Sc¹⁹⁺, 1s3p ¹P°: a two-sided bound from the variance of an open-shell trial state

Electrons 1 and 2 move around a fixed nucleus of charge 21. Their distances from it are a and b, and from each other u, and ∇ acts on the coordinates of both. E is the second level with orbital angular momentum 1 and odd parity whose spatial part is symmetric in 1 and 2. In units of 1/21 bohr and 441 hartree
  H = −∇²/2 + V, with V = −1/a − 1/b + 1/(21u).
The task is to bound E from both sides, without a basis set.

The configurations are |a − b| ≤ u ≤ a + b. The cosines of the triangle's angles at 1, 2 and the nucleus are c₁ = (a² + u² − b²)/(2au), c₂ = (b² + u² − a²)/(2bu) and c = (a² + b² − u²)/(2ab). States of this symmetry can be taken to be ψ = z₁F(a, b, u) + z₂F(b, a, u), where z₁ and z₂ are the electrons' z coordinates. With Δ = ∇²,
  |∇a|² = 1, |∇b|² = 1, |∇u|² = 2, ∇a·∇b = 0, ∇a·∇u = c₁, ∇b·∇u = c₂, Δa = 2/a, Δb = 2/b, Δu = 4/u.
Hψ has the same form, with F replaced by
  VF − ΔF/2 − (∂F/∂a)/a − (∂/∂u)(F(a, b, u) − F(b, a, u))/u.

Let E₊ be the next level of this symmetry above E, and E₋ the one below. On these states (H − E)(H − E₊) ≥ 0 and (H − E₋)(H − E) ≥ 0, as no level lies between. For a trial state with E₋ < ⟨H⟩ < E₊ and variance σ² = ⟨H²⟩ − ⟨H⟩², that gives
  ⟨H⟩ − σ²/(E₊ − ⟨H⟩) ≤ E ≤ ⟨H⟩ + σ²/(⟨H⟩ − E₋) (the Temple–Kato inequalities).
E₋ may be replaced by a variational upper bound that is still below ⟨H⟩. E₊ may be replaced by a proved lower bound that is still above ⟨H⟩, but not by a variational estimate, which is too high. So first bound E₊ from below.

Leaving out the repulsion can only lower each level. In what is left, K = −∇²/2 − 1/a − 1/b, the electrons move independently in hydrogen-like orbitals of energy −1/(2n²). Its lowest states of this symmetry are 1s2p, 1s3p, 1s4p and so on, so this alone gives E₊ ≥ −17/32 ≈ −0.531. From here on, proved bounds are rounded outwards at each step, starting from unrounded values. The final window comes from the printed bounds, as does its share of the binding energy, which is rounded up.

To keep part of the repulsion, use Bazley's projection. For orthonormal states |i⟩ and the matrix U with entries ⟨i|u|j⟩, Cauchy–Schwarz gives 1/u ≥ Σ|i⟩(U⁻¹)ᵢⱼ⟨j|. Take the N lowest states of K. Then H is above an operator that is K + U⁻¹/21 on their span, and K on the rest.
  state | level of K | its row of U, up to the diagonal
  1s2p | −5/8 | 5.1083
  1s3p | −5/9 | −1.7717, 12.5821
  1s4p | −17/32 | −0.7445, −3.7451, 23.0516
E₊ is at least the smaller of the N × N matrix's third eigenvalue and the first level of K that is left out.
  N | third eigenvalue | first level left out
  3 | −0.5291 | −0.5200
With the exact U, N = 3 proves E₊ ≥ −0.5291.

For the level below, the trial state with F = exp(−0.47a − b) proves E₋ ≤ −0.6129.

Now take F = P exp(−S), with S = αa + βb, where α < β, so that electron 1 is the outer one. Then
  VF − ΔF/2 = (WP + ∇S·∇P − ΔP/2) exp(−S), with W = V + ΔS/2 − |∇S|²/2 = (α − 1)/a + (β − 1)/b + 1/(21u) − α²/2 − β²/2.
The variance is the squared norm of (H − ⟨H⟩)ψ for a normalized ψ. Minimizing σ² itself can drift to the higher, more diffuse levels, where it is smaller. A large variational calculation, which is no part of the proof, puts E near e = −0.5503 (computed), so minimize ⟨(H − e)²⟩ = σ² + (⟨H⟩ − e)² instead.
Each round shows how much of the variance lies in a few regions, which are set from that calculation, but chooses its term by scanning a fixed list of 33 terms for P. Any that push α too low or above 0.94β are set aside. The best of the rest, one of the next four and a few drawn at random are shortlisted and optimized more precisely, and the best of them is kept. The tables leave out near-ties with it. For each state that is kept, P is optimized again after S is rounded. These rounds are only computed, and the last state is then treated rigorously.

The outer orbital has one radial node, so start with S = 0.315a + b and P = −6.3 + a.
Then ⟨H⟩ ≈ −0.550292 and σ² ≈ 1.3×10⁻⁵. Temple's correction is about 1.3×10⁻⁵/0.021 ≈ 6.2×10⁻⁴.

Round 1. Of six regions, which may overlap, those with the most variance are:
  region | probability | share of σ²
  u < 4 | 7% | 95%
  max(a, b) < 4 | 8% | 94%
  c > 0.8 | 10% | 77%
Some shortlisted terms have these values of ∇S·∇g − Δg/2:
  g = a⁴: 4αa³ − 10a²
  g = 1/(2 + a + b): 1/(a(2 + a + b)²) + 1/(b(2 + a + b)²) − α/(2 + a + b)² − β/(2 + a + b)² − 2/(2 + a + b)³
  g = u/(4 + u): −2/(u(4 + u)) + αc₁/(4 + u) + βc₂/(4 + u) + 4/(4 + u)² − αuc₁/(4 + u)² − βuc₂/(4 + u)² − 2u/(4 + u)³
With all the parameters optimized again for each shortlisted term:
  term | its coefficient | ⟨(H − e)²⟩
  u/(2 + a + b) | −0.042 | 1.16×10⁻⁵
  a⁴ | no gain (meaning under about 1%)
  1/(2 + a + b) | no gain
  b(a² + b² − u²)/(2 + a + b)³ | 0.34 | 1.16×10⁻⁵
  u/(4 + u) | −0.28 | 5.31×10⁻⁶
Keep u/(4 + u). Rounded, S = 0.318a + b and P = −6.13 + a − 0.3u/(4 + u).
Then ⟨H⟩ ≈ −0.5502908 and σ² ≈ 5.4×10⁻⁶. Temple's correction is about 5.4×10⁻⁶/0.021 ≈ 2.6×10⁻⁴.

Round 2. Of six regions, which may overlap, those with the most variance are:
  region | probability | share of σ²
  u < 4 | 8% | 59%
  max(a, b) < 4 | 8% | 56%
  c > 0.8 | 10% | 46%
With all the parameters optimized again for each shortlisted term:
  term | its coefficient | ⟨(H − e)²⟩
  a⁴ | 0.0000050 | 5.17×10⁻⁶
  u/(2 + a + b) | 0.029 | 4.94×10⁻⁶
  (a² + b² − u²)/(2 + a + b) | −0.0082 | 3.00×10⁻⁶
  1/(2 + a + b) | no gain
  au/(4 + u) | 0.077 | 2.43×10⁻⁶
Keep au/(4 + u). Rounded, S = 0.322a + b and P = −6.26 + a − 0.54u/(4 + u) + 0.08au/(4 + u).
Then ⟨H⟩ ≈ −0.5502854 and σ² ≈ 2.5×10⁻⁶. Temple's correction is about 2.5×10⁻⁶/0.021 ≈ 1.2×10⁻⁴.

Round 3. Of six regions, which may overlap, those with the most variance are:
  region | probability | share of σ²
  u < 4 | 8% | 74%
  max(a, b) < 4 | 8% | 79%
  c > 0.8 | 10% | 30%
Some shortlisted terms have these values of ∇S·∇g − Δg/2:
  g = a³: 3αa² − 6a
  g = u²: −6 + 2αuc₁ + 2βuc₂
  g = bu²: −6b − u²/b − 2uc₂ + βu² + 2αbuc₁ + 2βbuc₂
  g = 1/(2 + a + b)²: 2/(a(2 + a + b)³) + 2/(b(2 + a + b)³) − 2α/(2 + a + b)³ − 2β/(2 + a + b)³ − 6/(2 + a + b)⁴
With all the parameters optimized again for each shortlisted term:
  term | its coefficient | ⟨(H − e)²⟩
  a³ | 0.00069 | 1.64×10⁻⁶
  u² | no gain
  bu² | no gain
  1/(2 + a + b)² | −0.16 | 2.37×10⁻⁶
Keep a³. Rounded, S = 0.333a + b and P = −6.47 + a − 0.6u/(4 + u) + 0.09au/(4 + u) + 0.0007a³.
Then ⟨H⟩ ≈ −0.5502871 and σ² ≈ 1.7×10⁻⁶. Temple's correction is about 1.7×10⁻⁶/0.021 ≈ 8.1×10⁻⁵.

Round 4. Of six regions, which may overlap, those with the most variance are:
  region | probability | share of σ²
  u < 4 | 8% | 70%
  max(a, b) < 4 | 8% | 69%
  c > 0.8 | 10% | 36%
Some shortlisted terms have these values of ∇S·∇g − Δg/2:
  g = a² + b² − u²: 2αa + 2βb − 2αuc₁ − 2βuc₂
  g = b: β − 1/b
With all the parameters optimized again for each shortlisted term:
  term | its coefficient | ⟨(H − e)²⟩
  a² + b² − u² | 0.00027 | 1.54×10⁻⁶
  b | no gain
  a⁴ | −0.000040 | 1.21×10⁻⁶
Keep a⁴. Rounded, S = 0.35a + b and P = −6.94 + a − 0.7u/(4 + u) + 0.11au/(4 + u) + 0.0027a³ − 0.00004a⁴.
Then ⟨H⟩ ≈ −0.5502918 and σ² ≈ 1.2×10⁻⁶. Temple's correction is about 1.2×10⁻⁶/0.021 ≈ 5.7×10⁻⁵.

Round 5. Of six regions, which may overlap, those with the most variance are:
  region | probability | share of σ²
  u < 4 | 8% | 69%
  max(a, b) < 4 | 8% | 66%
  c > 0.8 | 10% | 39%
Some shortlisted terms have these values of ∇S·∇g − Δg/2:
  g = b³/(2 + a + b)²: −6b/(2 + a + b)² + 3βb²/(2 + a + b)² + 2b³/(a(2 + a + b)³) + 8b²/(2 + a + b)³ − 2αb³/(2 + a + b)³ − 2βb³/(2 + a + b)³ − 6b³/(2 + a + b)⁴
  g = ab²: −3a − b²/a + αb² + 2βab
With all the parameters optimized again for each shortlisted term:
  term | its coefficient | ⟨(H − e)²⟩
  b | no gain
  (a² + b² − u²)/(2 + a + b)³ | −0.32 | 9.21×10⁻⁷
  a² + b² − u² | 0.00031 | 1.12×10⁻⁶
  b³/(2 + a + b)² | no gain
  ab² | no gain
Keep (a² + b² − u²)/(2 + a + b)³. Rounded, S = 0.34a + b and P = −6.61 + a − 0.64u/(4 + u) + 0.08au/(4 + u) + 0.00166a³ − 0.000028a⁴ − 0.3(a² + b² − u²)/(2 + a + b)³.
Then ⟨H⟩ ≈ −0.55029343 and σ² ≈ 9.4×10⁻⁷. Temple's correction is about 9.4×10⁻⁷/0.021 ≈ 4.5×10⁻⁵.

Round 6. Of six regions, which may overlap, those with the most variance are:
  region | probability | share of σ²
  u < 4 | 8% | 73%
  max(a, b) < 4 | 8% | 70%
  c > 0.8 | 10% | 39%
Some shortlisted terms have these values of ∇S·∇g − Δg/2:
  g = b²: 2βb − 3
With all the parameters optimized again for each shortlisted term:
  term | its coefficient | ⟨(H − e)²⟩
  (a² + b² − u²)/(2 + a + b)² | 0.15 | 6.42×10⁻⁷
  a² + b² − u² | 0.00038 | 7.73×10⁻⁷
  bu/(2 + a + b)² | no gain
  b² | 0.00036 | 9.09×10⁻⁷
Keep (a² + b² − u²)/(2 + a + b)². Rounded, S = 0.345a + b and P = −6.84 + a − 0.77u/(4 + u) + 0.133au/(4 + u) + 0.0021a³ − 0.000032a⁴ − 1.1(a² + b² − u²)/(2 + a + b)³ + 0.15(a² + b² − u²)/(2 + a + b)².
Then ⟨H⟩ ≈ −0.55029349 and σ² ≈ 6.5×10⁻⁷. Temple's correction is about 6.5×10⁻⁷/0.021 ≈ 3.1×10⁻⁵.
In one more round, the best usable term cuts ⟨(H − e)²⟩ by less than the 8% required after round 5, so stop here.

For the last state kept, quadrature with rigorous error bounds gives ⟨H⟩ ≈ −0.55029349 and σ² ≤ 6.52×10⁻⁷. The corrections are at most 6.52×10⁻⁷/0.0211 ≤ 3.10×10⁻⁵ below and 6.52×10⁻⁷/0.0626 ≤ 1.05×10⁻⁵ above, which proves −0.5503245 ≤ E ≤ −0.5502829.

The window is 4.2×10⁻⁵ wide, at most 8.3×10⁻⁴ of the binding energy below the continuum at −0.5. For comparison, the large variational calculation gives E ≈ −0.55030 (computed).